Weighted clusters for the spin-1/2 Heisenberg model on a planar tiling (3³.6; 3.6³), J = (1, 0.5, −0.5)

Spins 1/2 sit on an infinite planar tiling with the polygons (3³.6; 3.6³) around its vertices. Its 2D cell has twelve sites (A1 to A6, B1 to B6), and A3(−1,0) is A3 shifted by (−1,0) cells. Each cell's 24 bonds form three symmetry classes:
class 1, J₁ = 1: A1–B1, A1–B2, A2–B2, A2–B6, A3–B3, A3–B4, A4–B1, A4–B6, A5–B4, A5–B5, A6–B3, A6–B5 (making hexagons)
class 2, J₂ = 0.5: A1–A3(−1,0), A1–A5(−1,1), A2–A3, A2–A6(−1,1), A4–A5, A4–A6(−1,0) (making hexagons)
class 3, J₃ = −0.5: B1–B2, B1–B6, B2–B6, B3–B4, B3–B5, B4–B5 (making triangles)
H = Σ J Sᵢ·Sⱼ counts each bond once, with ħ = 1. Bound the ground-state energy per site, e.

Bounds are rounded outwards (lower ones down, upper ones up). Unless stated otherwise, gaps and percentages come from the printed numbers.

Let c₁, c₂, c₃ be the means of ⟨S·S⟩ over each class. Then e = c₁ + 0.25 c₂ − 0.25 c₃. Adding angular momenta shows −c₃ ≥ −1/4 on a bond, 2c₁ ≥ −1 on a two-arm star (A1, B1, B2) and 2c₁ + c₂ ≥ −5/4 on a three-arm star (A1, B1, B2, A3(−1,0)). Multiplying by 0.25, 0.25 and 0.25 and summing gives e ≥ −0.6250.

Any state bounds e from above. These repeat a unit along the given cell vectors, perhaps with commuting or disjoint gates on top, so that interval arithmetic can evaluate them on the infinite lattice.
optimized unit | repeated by | e ≤
twelve unentangled spins | (1,0) (0,1) | −0.375 + 10⁻⁶
twelve spins with 24 commuting gates exp(−iθSᶻSᶻ), one a bond, in local axes | (1,0) (0,1) | −0.4979
one 12-site cluster | (1,0) (0,1) | −0.5257
two 12-site clusters joined by four 4-site gates | (1,0) (1,−2) | −0.5286

For Anderson's cluster bound, spread one cell's total couplings, 12 for c₁, 3 for c₂ and −3 for c₃, over the matching terms in a cluster, to make an operator W. Averaged over its symmetry copies, ⟨W⟩ = 12e in the ground state, so e ≥ λ/12 for its lowest eigenvalue λ. The weights can be tuned, and other terms added with weights that cancel over equivalent places, since neither changes that average. These are six of 48 clusters tried with tuned weights, each the best trade-off of bound and simplicity in its size range, except IV, picked as a weaker contrast:
I, A1 with its four neighbours and one further site: A1, B1, B2, B6, A3(−1,0), A5(−1,1)
II, A1 with its four neighbours and three further sites: A1, B1, B2, B6, A3(−1,0), A5(−1,1), A2, A4
III, B1 with its four neighbours and six further sites: B1, B2, B6, A2, A1, A4, A3(−1,0), A6(−1,0), B3(−1,0), A5, A5(−1,1)
IV, a hexagon with four of its eight neighbours and two further sites: A1, B1, A4, A6(−1,0), B3(−1,0), A3(−1,0), B2, B6, B4(−1,0), B5(−1,0), A2, A5(−1,0)
V, B1 with its four neighbours and eight further sites: B1, B2, B6, A2, A1, A4, A3(−1,0), A6(−1,0), B3(−1,0), A5, A5(−1,1), A3, A6(−1,1)
VI, a hexagon with its eight neighbours and two further sites: A1, B1, A4, A6(−1,0), B3(−1,0), A3(−1,0), B2, B6, B4(−1,0), B5(−1,0), A2, A5(−1,0), A5, A2(−1,0), A2(0,−1), A5(−1,1)

The table has certified lower bounds on e, with the number of free weights in brackets. The gap is from a row's best bound to the best trial state's energy, relative to that energy's magnitude, 0.5286.
cluster | sites | bonds by class | equal weights | tuned weights | added pair terms | added four-site terms | gap | seconds
I | 6 | 2+2+3 | −0.5856 | −0.5636 (1) | none free | none free | 6.6% | <0.1
II | 8 | 6+2+3 | −0.5699 | −0.5540 (3) | −0.5534 (5) | −0.5534 (20) | 4.7% | 0.2
III | 11 | 8+4+3 | −0.5638 | −0.5484 (5) | −0.5454 (14) | −0.5450 (116) | 3.1% | 10
IV | 12 | 12+2+6 | −0.5686 | −0.5568 (3) | −0.5567 (5) | −0.5566 (20) | 5.3% | 0.8
V | 13 | 8+6+3 | −0.5584 | −0.5458 (6) | −0.5441 (25) | not run | 2.9% | 2
VI | 16 | 12+6+6 | −0.5527 | −0.5442 (4) | −0.5425 (11) | not run | 2.6% | 23
On VI, tuned weights close 35% of the gap from −0.5527 and added pair terms 7.1%. The 11 sites of III beat the 12 of IV by 0.0116.

Number the sites of V from 1 to 13. Each row's terms share its weight evenly.
for | terms | equal weight | mean in a ground state of that W | tuned weight
c₁ | 1–5, 1–6 | 3 | −0.433 | 4
c₁ | 2–4, 3–4 | 3 | −0.429 | 3.8
c₁ | 2–5, 3–6 | 3 | −0.434 | 4
c₁ | 7–9, 8–9 | 3 | −0.497 | 0.2
c₂ | 4–12, 4–13 | 1 | −0.235 | 0.9
c₂ | 5–7, 6–8 | 1 | −0.178 | 1.1
c₂ | 5–11, 6–10 | 1 | −0.233 | 1
c₃ | 1–2, 1–3 | −2 | 0.225 | −1.9
c₃ | 2–3 | −1 | 0.225 | −1.1
Equal weights let c₁ be −0.497 on 7–9 but −0.429 on the equivalent 2–4. Tuning gives these two terms the weights 0.10 and 1.9, and both means become −0.442 in a mixture of the tuned W's lowest states. For total Sᶻ = 1/2, 3/2, 5/2, 7/2, 9/2, W's lowest levels are −6.5497, −6.5497, −6.5497, −6.4193, −4.5639, and no other sector goes below the least of them. With these rounded weights, interval Cholesky factorization proves W ≥ −6.5497, so e ≥ −0.5459. The table's −0.5458 comes from a separate certificate, with the weights tuned to seven decimals.

That optimum still tells apart operators that the lattice makes equivalent. Added terms equalize the sets (a), (b) and (c) in turn, each the best of up to four tried, using eight of the 19 further free weights.
set | added terms | mean just before its turn | weight
(a) | S·S on 4–5, 4–6 | 0.215 | −0.281
(a) | S·S on 5–6 | 0.215 | −0.048
(a) | S·S on 7–8 | 0.246 | 0.276
(a) | S·S on 10–12, 11–13 | 0.246 | 0.053
(b) | S·S on 1–7, 1–8 | 0.145 | 0.256
(b) | S·S on 2–11, 3–10 | 0.149 | 0.15
(b) | S·S on 2–13, 3–12 | 0.147 | 0.009
(b) | S·S on 5–9, 6–9 | 0.135 | −0.415
(c) | S·S on 7–10, 8–11 | 0.210 | −0.05
(c) | S·S on 7–13, 8–12 | 0.205 | −0.119
(c) | S·S on 10–13, 11–12 | 0.235 | 0.169
The nine earlier weights are now 3.886, 3.584, 4.092, 0.438, 0.908, 1.032, 1.06, −1.473, −1.527. With this rounding, W ≥ −6.5351, so e ≥ −0.5446, a gain of 0.0013. With unrounded weights, the three steps bring 69%, 17% and 14% of the gain. The table's −0.5441 comes from a separate certificate, with all 25 free weights tuned to seven decimals.

The best lower bound is the table's entry for VI with added pair terms, whose certificate isn't printed. So −0.5425 ≤ e ≤ −0.5286, which is 0.1536 to 0.1675 below the unentangled state's −0.375. Quantum Monte Carlo on 768 sites at temperature 1/40 gives an uncertified −0.5355 ± 0.0001, 50% of the way from the lower bound to the upper.
uncertified mean | optimum of cluster VI | best trial state | difference × coefficient in e
c₁ | −0.4418 | −0.4468 | −0.0050
c₂ | −0.1804 | −0.1061 | 0.0186
c₃ | 0.2222 | 0.2211 | 0.0003
The last column adds up to 0.0139, which is cluster VI's gap.

Retuning cluster V, without added terms, at other values of J₃ gives these bounds, beside its uncertified means:
J₃ | e ≥ | c₁ | c₂ | c₃
−1.1 | −0.6138 | −0.44 | −0.19 | 0.23
−0.9 | −0.5909 | −0.44 | −0.19 | 0.23
−0.7 | −0.5682 | −0.44 | −0.19 | 0.23
−0.3 | −0.5239 | −0.44 | −0.19 | 0.22
−0.1 | −0.5024 | −0.44 | −0.19 | 0.21
0.3 | −0.4615 | −0.44 | −0.19 | 0.20
Used as a trial state at another J₃, the original ground state has energy e + (0.5 c₃)(J₃ + 0.5), which can't be below that row's bound. Since e ≤ −0.5286, J₃ = 0.3 gives c₃ ≥ (−0.4615 + 0.5286)/0.4 ≥ 0.167.